Bazley's bounds for two particles on a sphere, with Lorentzian repulsion

Two spin-½ fermions on the surface of a sphere in ℝ³ have H = −½(∇₁² + ∇₂²) + V, with V = 10/(0.25 + r²) along the chord r, for unit radius. E is the lowest level of symmetry ³Pᵉ, whose states are functions of r times x₁y₂ − x₂y₁.

Bounds are rounded outwards (lower ones down, upper ones up). Gaps come from the printed numbers.

Write the state as f(r) times the free state with orbital momenta 1 and 1. On f, H = 2 + K + V, and means ⟨…⟩ have the weight r³(4 − r²) on [0, 2]. Here Krᵏ = ¼k(k + 6) rᵏ − k(k + 2) rᵏ⁻², so Kr² = −8 + 4r² and Kr⁴ = −24r² + 10r⁴. ⟨Krᵏ⟩ = 0 gives ⟨r²⟩ = 2, ⟨r⁴⟩ = 24/5, ⟨r⁶⟩ = 64/5, ⟨r⁸⟩ = 256/7 and ⟨r¹⁰⟩ = 768/7.

K has eigenfunctions f₀ = 1, f₁ = 1 − (1/2)r² and f₂ = 1 − (5/4)r² + (5/16)r⁴, at 0, 4 and 10, and ⟨f₁²⟩ = ⟨1 − r² + (1/4)r⁴⟩ = 1 − 2 + 6/5 = 1/5 and ⟨f₂²⟩ = ⟨1 − (5/2)r² + (35/16)r⁴ − (25/32)r⁶ + (25/256)r⁸⟩ = 1 − 5 + 21/2 − 10 + 25/7 = 1/14. If P projects on the first n, Schwarz's inequality gives Bazley's V ≥ P(PV⁻¹P)⁻¹P. K plus this smaller operator is an n × n matrix with all other levels untouched, so its levels are lower bounds. V⁻¹ = (0.25 + r²)/10 needs
⟨f₀|0.25 + r²|f₀⟩ = ⟨1/4 + r²⟩ = 1/4 + 2 = 9/4
⟨f₀|0.25 + r²|f₁⟩ = ⟨1/4 + (7/8)r² − (1/2)r⁴⟩ = 1/4 + 7/4 − 12/5 = −2/5
⟨f₁|0.25 + r²|f₁⟩ = ⟨1/4 + (3/4)r² − (15/16)r⁴ + (1/4)r⁶⟩ = 1/4 + 3/2 − 9/2 + 16/5 = 9/20
⟨f₀|0.25 + r²|f₂⟩ = ⟨1/4 + (11/16)r² − (75/64)r⁴ + (5/16)r⁶⟩ = 1/4 + 11/8 − 45/8 + 4 = 0
⟨f₁|0.25 + r²|f₂⟩ = ⟨1/4 + (9/16)r² − (97/64)r⁴ + (115/128)r⁶ − (5/32)r⁸⟩ = 1/4 + 9/8 − 291/40 + 23/2 − 40/7 = −4/35
⟨f₂|0.25 + r²|f₂⟩ = ⟨1/4 + (3/8)r² − (125/64)r⁴ + (255/128)r⁶ − (775/1024)r⁸ + (25/256)r¹⁰⟩ = 9/56.
Normalized, V⁻¹ ≈ [[0.2250, −0.08944, 0], [−0.08944, 0.2250, −0.09562], [0, −0.09562, 0.2250]], which is inverted before rounding.
n = 1 gives the level 10/(9/4) ≈ 4.444, but f₁ stays at 4, so only E − 2 ≥ 4.
For n = 2, inverting and adding K gives [[5.2786, 2.0984], [2.0984, 9.2786]], with lowest eigenvalue 7.2786 − √(2² + 2.0984²) ≈ 4.380 < 10, so E − 2 ≥ 4.379.
For n = 3, inverting and adding K gives [[5.506, 2.671, 1.135], [2.671, 10.720, 2.856], [1.135, 2.856, 15.658]], with lowest eigenvalue 4.380 < 18, so E − 2 ≥ 4.380.

Rayleigh–Ritz in the same functions gives upper bounds. Here are the bounds on E − 2, with gaps relative to V's shift of this level, about 4.38.
n | lower | upper | gap
1 | 4.000 | 5.616 | 37%
2 | 4.3797 | 4.3810 | 0.030%
4 | 4.380324 | 4.380337 | 0.00030%
8 | 4.380333047 | 4.380333085 | 8.7×10⁻⁷%
16 | 4.38033307979 | 4.38033307981 | 4.6×10⁻¹⁰%
Altogether 6.38033307979 ≤ E ≤ 6.38033307981.